Effective mass along ∇x from the ground state's density, in a tetragonal lattice with space group P4₂/n

In the infinite continuum, H = −∇² + (∇²√ρ)/√ρ has ground state √ρ, where

ρ = 1 − 0.15 C₁ − 0.15 C₂ − 0.9 C₃
C₁ = sin x sin z + sin y sin z
C₂ = sin x sin 2z − sin y sin 2z
C₃ = cos x cos y cos z

The coordinates are the phases of the reciprocal basis vectors, in which ∇² = ∂x² + ∂y² + 0.25∂z². For small k along ∇x the lowest band is φ|k|². Bound φ = m/m*, which is also a mean-field condensate's superfluid fraction at this density.

Bounds and percentage ranges are rounded outwards (lower limits down, upper ones up). Percentages come from the printed numbers.

For periodic u, the state √ρ exp(iκ(x + u)) has energy κ²J, where J = ⟨ρ|∇(x + u)|²⟩ is a mean over the cell. The best u is exact to order κ², so φ = min J. Subdividing the cell proves 0.09 ≤ ρ ≤ 1.91, so φ ≥ 0.09. By Cauchy–Schwarz, any conserved current also gives a lower bound. A uniform one gives φ ≥ 1/⟨1/ρ⟩ ≥ 0.82, and straight streamlines (Leggett) the mean of each line's harmonic mean, φ ≥ 0.86. At fixed x, ρ averages to 1, so no u(x) improves on φ ≤ 1.

Any u has a residual r = ∇·ρ∇(x + u), and correcting it would lower J by exactly ⟨r (−∇·ρ∇)⁻¹ r⟩. Replacing ρ there by its extremes puts the minimum between J − R/0.09 and J − R/1.91, where R = ⟨r (−∇²)⁻¹ r⟩. These 39 waves are needed, with −∇²f = tf:

wave | t | mean square
f₁ = cos x sin z | 1.25 | 1/4
f₂ = cos x sin 2z | 2 | 1/4
f₃ = sin(x + y) cos z | 2.25 | 1/4
f₄ = sin(x − y) cos z | 2.25 | 1/4
f₅ = cos y sin z | 1.25 | 1/4
f₆ = sin(x + y) | 2 | 1/2
f₇ = sin(x − y) | 2 | 1/2
f₈ = cos y sin 2z | 2 | 1/4
f₉ = sin(x + y) cos 2z | 3 | 1/4
f₁₀ = sin(x − y) cos 2z | 3 | 1/4
f₁₁ = cos x sin 3z | 3.25 | 1/4
f₁₂ = cos y sin 3z | 3.25 | 1/4
f₁₃ = sin 2x | 4 | 1/2
f₁₄ = sin 2y | 4 | 1/2
f₁₅ = sin 2x cos z | 4.25 | 1/4
f₁₆ = sin(x + y) cos 3z | 4.25 | 1/4
f₁₇ = sin(x − y) cos 3z | 4.25 | 1/4
f₁₈ = sin 2x cos 2z | 5 | 1/4
f₁₉ = sin 2y cos 2z | 5 | 1/4
f₂₀ = cos(2x + y) sin z | 5.25 | 1/4
f₂₁ = cos(2x − y) sin z | 5.25 | 1/4
f₂₂ = cos(x + 2y) sin z | 5.25 | 1/4
f₂₃ = cos(x − 2y) sin z | 5.25 | 1/4
f₂₄ = cos(2x + y) sin 2z | 6 | 1/4
f₂₅ = cos(2x − y) sin 2z | 6 | 1/4
f₂₆ = cos(x + 2y) sin 2z | 6 | 1/4
f₂₇ = sin(x + y) cos 4z | 6 | 1/4
f₂₈ = sin(x − y) cos 4z | 6 | 1/4
f₂₉ = cos(x − 2y) sin 2z | 6 | 1/4
f₃₀ = sin 2x cos 3z | 6.25 | 1/4
f₃₁ = cos(2x + y) sin 3z | 7.25 | 1/4
f₃₂ = cos(2x − y) sin 3z | 7.25 | 1/4
f₃₃ = cos(x + 2y) sin 3z | 7.25 | 1/4
f₃₄ = cos(x − 2y) sin 3z | 7.25 | 1/4
f₃₅ = sin(2x + 2y) | 8 | 1/2
f₃₆ = sin 2x cos 4z | 8 | 1/4
f₃₇ = sin(2x − 2y) | 8 | 1/2
f₃₈ = sin(2x + 2y) cos 2z | 9 | 1/4
f₃₉ = sin(2x − 2y) cos 2z | 9 | 1/4

∇x·∇C₁ = f₁, ∇x·∇C₂ = f₂ and ∇x·∇C₃ = −0.5 f₃ − 0.5 f₄. So u = 0 has r = −0.15 f₁ − 0.15 f₂ + 0.45 f₃ + 0.45 f₄ and R = 0.15²×(1/4)/1.25 + 0.15²×(1/4)/2 + 0.45²×(1/4)/2.25 + 0.45²×(1/4)/2.25 ≈ 0.05231, giving 0.418 ≤ φ ≤ 0.973, which gains nothing from below. Next vary u in f₁, f₂, f₃ and f₄.

−∇·(C₁∇f₁) = (1/4) f₆ − (1/4) f₇ − (3/8) f₉ + (3/8) f₁₀ + (1/2) f₁₃ − (5/8) f₁₈
−∇·(C₂∇f₁) = −(3/16) f₃ + (3/16) f₄ + (7/16) f₁₅ + (7/16) f₁₆ − (7/16) f₁₇ − (11/16) f₃₀
−∇·(C₃∇f₁) = (1/8) f₈ + (5/16) f₂₄ + (5/16) f₂₅
−∇·(C₁∇f₂) = (3/8) f₃ − (3/8) f₄ + (5/8) f₁₅ − (5/8) f₁₆ + (5/8) f₁₇ − (7/8) f₃₀
−∇·(C₂∇f₂) = −(1/4) f₆ + (1/4) f₇ + (1/2) f₁₃ + (3/4) f₂₇ − (3/4) f₂₈ − f₃₆
−∇·(C₃∇f₂) = (1/8) f₅ + (3/8) f₁₂ + (5/16) f₂₀ + (5/16) f₂₁ + (7/16) f₃₁ + (7/16) f₃₂
−∇·(C₁∇f₃) = (3/8) f₂ + (3/8) f₈ − (7/8) f₂₄ − (7/8) f₂₆
−∇·(C₂∇f₃) = −(3/16) f₁ + (3/16) f₅ − (7/16) f₁₁ + (7/16) f₁₂ − (11/16) f₂₀ + (11/16) f₂₂ − (15/16) f₃₁ + (15/16) f₃₃
−∇·(C₃∇f₃) = (1/4) f₁₃ + (1/4) f₁₄ + (5/16) f₁₈ + (5/16) f₁₉ + (1/2) f₃₅ + (9/16) f₃₈
−∇·(C₁∇f₄) = −(3/8) f₂ + (3/8) f₈ − (7/8) f₂₅ + (7/8) f₂₉
−∇·(C₂∇f₄) = (3/16) f₁ + (3/16) f₅ + (7/16) f₁₁ + (7/16) f₁₂ − (11/16) f₂₁ − (11/16) f₂₃ − (15/16) f₃₂ − (15/16) f₃₄
−∇·(C₃∇f₄) = (1/4) f₁₃ − (1/4) f₁₄ + (5/16) f₁₈ − (5/16) f₁₉ + (1/2) f₃₇ + (9/16) f₃₉

With coefficients c₁, c₂, c₃ and c₄, J = 1 + 0.075 c₁ + 0.075 c₂ − 0.225 c₃ − 0.225 c₄ + 0.3125 c₁² + 0.0140625 c₁c₃ − 0.0140625 c₁c₄ + 0.5 c₂² − 0.028125 c₂c₃ + 0.028125 c₂c₄ + 0.5625 c₃² + 0.5625 c₄². Near its minimum, u = −0.12 f₁ − 0.08 f₂ + 0.2 f₃ + 0.2 f₄ has J ≈ 0.9477 and
r = 0.01 f₂ − 0.001125 f₃ + 0.001125 f₄ + 0.00225 f₅ − 0.0015 f₆ + 0.0015 f₇ + 0.009 f₈ + 0.00675 f₉ − 0.00675 f₁₀ − 0.00075 f₁₂ + 0.075 f₁₃ − 0.015375 f₁₅ − 0.000375 f₁₆ + 0.000375 f₁₇ + 0.12375 f₁₈ − 0.043125 f₂₀ − 0.043125 f₂₁ + 0.020625 f₂₂ − 0.020625 f₂₃ − 0.06 f₂₄ − 0.06 f₂₅ − 0.02625 f₂₆ − 0.009 f₂₇ + 0.009 f₂₈ + 0.02625 f₂₉ + 0.022875 f₃₀ − 0.059625 f₃₁ − 0.059625 f₃₂ + 0.028125 f₃₃ − 0.028125 f₃₄ + 0.09 f₃₅ + 0.012 f₃₆ + 0.09 f₃₇ + 0.10125 f₃₈ + 0.10125 f₃₉.
Then R ≈ 0.00400 (its largest parts being 19% from f₁₈, 18% from f₁₃ and 13% from f₃₅), so 0.903 ≤ φ ≤ 0.946. The best u has the symmetry of ∇x·∇ρ, and all such waves up to a cutoff give:

symmetrized waves in u | J ≤ | φ ≥ | φ ≤ | width/(1 − φ) | time
8 with t ≤ 2.25 | 0.948 | 0.903 | 0.946 | 75% | 0.8 ms
18 with t ≤ 4.25 | 0.947 | 0.909 | 0.946 | 64% | 0.7 ms
40 with t ≤ 7.25 | 0.946 | 0.923 | 0.945 | 38% | 1 ms
90 with t ≤ 12.25 | 0.9429 | 0.9397 | 0.9427 | 5.2% | 1 ms
206 with t ≤ 21 | 0.94245 | 0.94184 | 0.94242 | 1.0% | 7 ms
456 with t ≤ 36.25 | 0.94237 | 0.94223 | 0.94236 | 0.23% | 18 ms

So 1.06116 ≤ m*/m ≤ 1.06132. The table's percentages take 1 − φ as 0.05764. Second order in ρ − 1 gives 1 − 0.05231, which is provably too high, by 9.2% to 9.5% of 1 − φ. Along ∇z, φ lies in [0.9794, 0.9795], so that direction is lighter.

Changing the modulation gives:

ρ | second order | certified φ
1 − 0.075 C₁ − 0.075 C₂ − 0.45 C₃ | 0.9869 | [0.9866, 0.9867]
1 − 0.15 C₂ − 0.9 C₃ | 0.9522 | [0.9471, 0.9474]
1 − 0.15 C₁ − 0.9 C₃ | 0.9505 | [0.9456, 0.9458]
1 − 0.15 C₁ − 0.15 C₂ | 0.9927 | [0.9925, 0.9926]